Order of two Bloch levels at Γ in an orthorhombic lattice with space group Pba2

A particle in the infinite continuum has H = −∇² + V, with

V = 0.1 C₁ − 0.2 C₂ + 0.3 C₃ + 0.1 C₄
C₁ = cos z
C₂ = sin z
C₃ = cos x cos y cos z
C₄ = sin 2x sin y

The coordinates are the phases bᵢ·r of the cell's reciprocal basis, so ∇² = ∂x² + 0.75∂y² + 1.25∂z², with energies in units of ħ²b₁²/2m. Reciprocal vectors G = (h, j, l) have integer entries, and |G|² = h² + 0.75j² + 1.25l².

At Bloch vector k = (0, 0, 0), sector A is odd under (x, y, z) → (−x + π, y + π, z) and (x + π, −y + π, z). Sector B is even under (x + π, −y + π, z), and odd under (−x + π, y + π, z). Bound their lowest levels, E_A and E_B, and Δ = E_B − E_A.

Bounds are rounded outwards (lower ones down, upper ones up). Percentages and bounds on Δ come from the printed numbers.

Term by term V ≥ −(0.1×1 + 0.2×1 + 0.3×1 + 0.1×1) = −0.7, and subdividing the cell proves V ≥ v = −0.448.

Sector A has symmetrized waves of kinetic energy 0.75, 1, 1.75, …, of which eleven are needed.

function | kinetic energy t | mean square
f₁ = cos y | 0.75 | 1/2
f₂ = cos y cos z | 2 | 1/4
f₃ = cos y sin z | 2 | 1/4
f₄ = cos x cos z | 2.25 | 1/4
f₅ = cos x cos 2y cos z | 5.25 | 1/8
f₆ = cos y cos 2z | 5.75 | 1/4
f₇ = cos y sin 2z | 5.75 | 1/4
f₈ = cos x sin 2z | 6 | 1/4
f₉ = sin 2x sin 2y | 7 | 1/4
f₁₀ = sin 2x sin 2y sin z | 8.25 | 1/8
f₁₁ = cos x cos 2y sin 2z | 9 | 1/8

C₁f₁ = f₂
C₂f₁ = f₃
C₃f₁ = (1/2) f₄ + (1/2) f₅
C₄f₁ = (1/2) f₉
Vf₁ = 0.1 f₂ − 0.2 f₃ + 0.15 f₄ + 0.15 f₅ + 0.05 f₉
C₁f₃ = (1/2) f₇
C₂f₃ = (1/2) f₁ − (1/2) f₆
C₃f₃ = (1/4) f₈ + (1/4) f₁₁
C₄f₃ = (1/2) f₁₀
Vf₃ = −0.1 f₁ + 0.1 f₆ + 0.05 f₇ + 0.075 f₈ + 0.05 f₁₀ + 0.075 f₁₁

So f₁ has energy θ = 0.75, and squared couplings (after normalization) w₂ = 0.1²/2 = 0.005, w₃ = 0.2²/2 = 0.02, w₄ = 0.15²/2 = 0.01125, w₅ = 0.15²/4 = 0.005625 and w₉ = 0.05²/2 = 0.00125. Orthogonal to f₁ and f₃, H ≥ t + v ≥ 1 − 0.448 = 0.552. So E = 0.551 is a lower bound if the Schur complement of H − E on f₁ and f₃ is nonnegative. Each other function lowers that by at most the product of its couplings over t + v − E, which leaves 1/2 × [[a, b], [b, c]], with
a = 0.199 − 0.005/1.001 − 0.01125/1.251 − 0.005625/4.251 − 0.00125/6.001 ≥ 0.1834
c = 0.7245 − 0.00625/4.751 − 0.0028125/5.001 − 0.000625/7.251 − (9/6400)/8.001 ≥ 0.7223
b = −0.1
As a > 0 and ac ≥ b², E_A ≥ 0.551. From above, f₁ + u f₃ has energy (0.75 − 0.2 u + u²)/(1 + 0.5 u²), and u = 0.16 gives E_A ≤ 0.735.

Sector B starts at t = 0.75, 1.75, 2, …, of which eleven are needed.

function | t | mean square
g₁ = sin y | 0.75 | 1/2
g₂ = sin y sin z | 2 | 1/4
g₃ = sin y cos z | 2 | 1/4
g₄ = sin 2x | 4 | 1/2
g₅ = sin 2x sin z | 5.25 | 1/4
g₆ = cos x sin 2y cos z | 5.25 | 1/8
g₇ = sin y sin 2z | 5.75 | 1/4
g₈ = sin y cos 2z | 5.75 | 1/4
g₉ = sin 2x cos 2y | 7 | 1/4
g₁₀ = sin 2x cos 2y sin z | 8.25 | 1/8
g₁₁ = cos x sin 2y sin 2z | 9 | 1/8

C₁g₁ = g₃
C₂g₁ = g₂
C₃g₁ = (1/2) g₆
C₄g₁ = (1/2) g₄ − (1/2) g₉
Vg₁ = −0.2 g₂ + 0.1 g₃ + 0.05 g₄ + 0.15 g₆ − 0.05 g₉
C₁g₂ = (1/2) g₇
C₂g₂ = (1/2) g₁ − (1/2) g₈
C₃g₂ = (1/4) g₁₁
C₄g₂ = (1/2) g₅ − (1/2) g₁₀
Vg₂ = −0.1 g₁ + 0.05 g₅ + 0.05 g₇ + 0.1 g₈ − 0.05 g₁₀ + 0.075 g₁₁

Here θ = 0.75, and w₂ = 0.2²/2 = 0.02, w₃ = 0.1²/2 = 0.005, w₄ = 0.05² = 0.0025, w₆ = 0.15²/4 = 0.005625 and w₉ = 0.05²/2 = 0.00125. Keeping g₁ and g₂, with E = 0.7257 below 1.75 − 0.448:
a = 0.0243 − 0.005/0.8263 − 0.0025/2.8263 − 0.005625/4.0763 − 0.00125/5.8263 ≥ 0.01576
c = 0.63715 − 0.00125/4.0763 − 0.00625/4.5763 − 0.000625/7.0763 − (9/6400)/7.8263 ≥ 0.6352
b = −0.1
As a > 0 and ac ≥ b², E_B ≥ 0.7257. From above, g₁ + u g₂ has energy (0.75 − 0.2 u + u²)/(1 + 0.5 u²), and u = 0.16 gives E_B ≤ 0.7343.

So far −0.0093 ≤ Δ ≤ 0.1833, which leaves the order open. Now let P project on a sector's n functions of least kinetic energy, listed above or not. Ritz's upper bound ignores the rest. Schur's lower bound keeps the couplings to them, but lowers V to −0.448 among them. Aronszajn's lowers W = V + 0.448 ≥ 0 to WP(PWP)⁻¹PW, and also bounds the second level, which Temple's inequality needs.

sector | n | Ritz (upper) | Schur | Aronszajn | Temple | (upper − best lower)/splitting | time
A | 1 | 0.75 | 0.55 | 0.55 | no bound | 2859% | 3 ms
A | 3 | 0.750 | 0.707 | 0.711 | 0.540 | 558% | 4 ms
A | 7 | 0.7227 | 0.7209 | 0.7209 | 0.6927 | 26% | 4 ms
A | 19 | 0.72128 | 0.72105 | 0.72105 | 0.71580 | 3.3% | 5 ms
A | 43 | 0.72106815 | 0.72106803 | 0.72106803 | 0.72106185 | 0.0017% | 8 ms
B | 1 | 0.750 | 0.717 | 0.719 | 0.687 | 443% | 4 ms
B | 4 | 0.7304 | 0.7278 | 0.7278 | 0.7206 | 37% | 4 ms
B | 9 | 0.7296 | 0.7279 | 0.7279 | 0.7224 | 24% | 4 ms
B | 20 | 0.72828 | 0.72804 | 0.72804 | 0.72694 | 3.4% | 6 ms
B | 47 | 0.72806256 | 0.72806246 | 0.72806246 | 0.72806108 | 0.0014% | 10 ms

Hence 0.00699431 ≤ Δ ≤ 0.00699453, and A is lower. Among all the levels at this k (uncertified), E_A is band 2 and E_B is band 3.

First-order perturbation theory gives Δ = 0, missing the splitting. Second order gives 0.75 − 0.025/1.25 − 0.01125/1.5 − 0.005625/4.5 − 0.00125/6.25 ≈ 0.721050 for A, which is provably too low, by about 0.26% of |Δ|. For B it gives 0.75 − 0.025/1.25 − 0.0025/3.25 − 0.005625/4.5 − 0.00125/6.25 ≈ 0.727781, which is provably too low, by about 4.0% of |Δ|.

Against E_A ≈ 0.721068, at n = 7 the Ritz value, 0.722601, is 0.001533 too high and the Schur bound, 0.720919, is 0.000149 too low. The omitted part of the state has mean kinetic energy 5.5 and mean potential −0.04 (uncertified), where the bound assumes −0.448. Giving every omitted function the least of their kinetic energies, 3, makes the Schur bound 0.718611, which multiplies its error by 16. Using the floor −0.7 instead makes the Schur bound 0.720813, which multiplies its error by 1.7.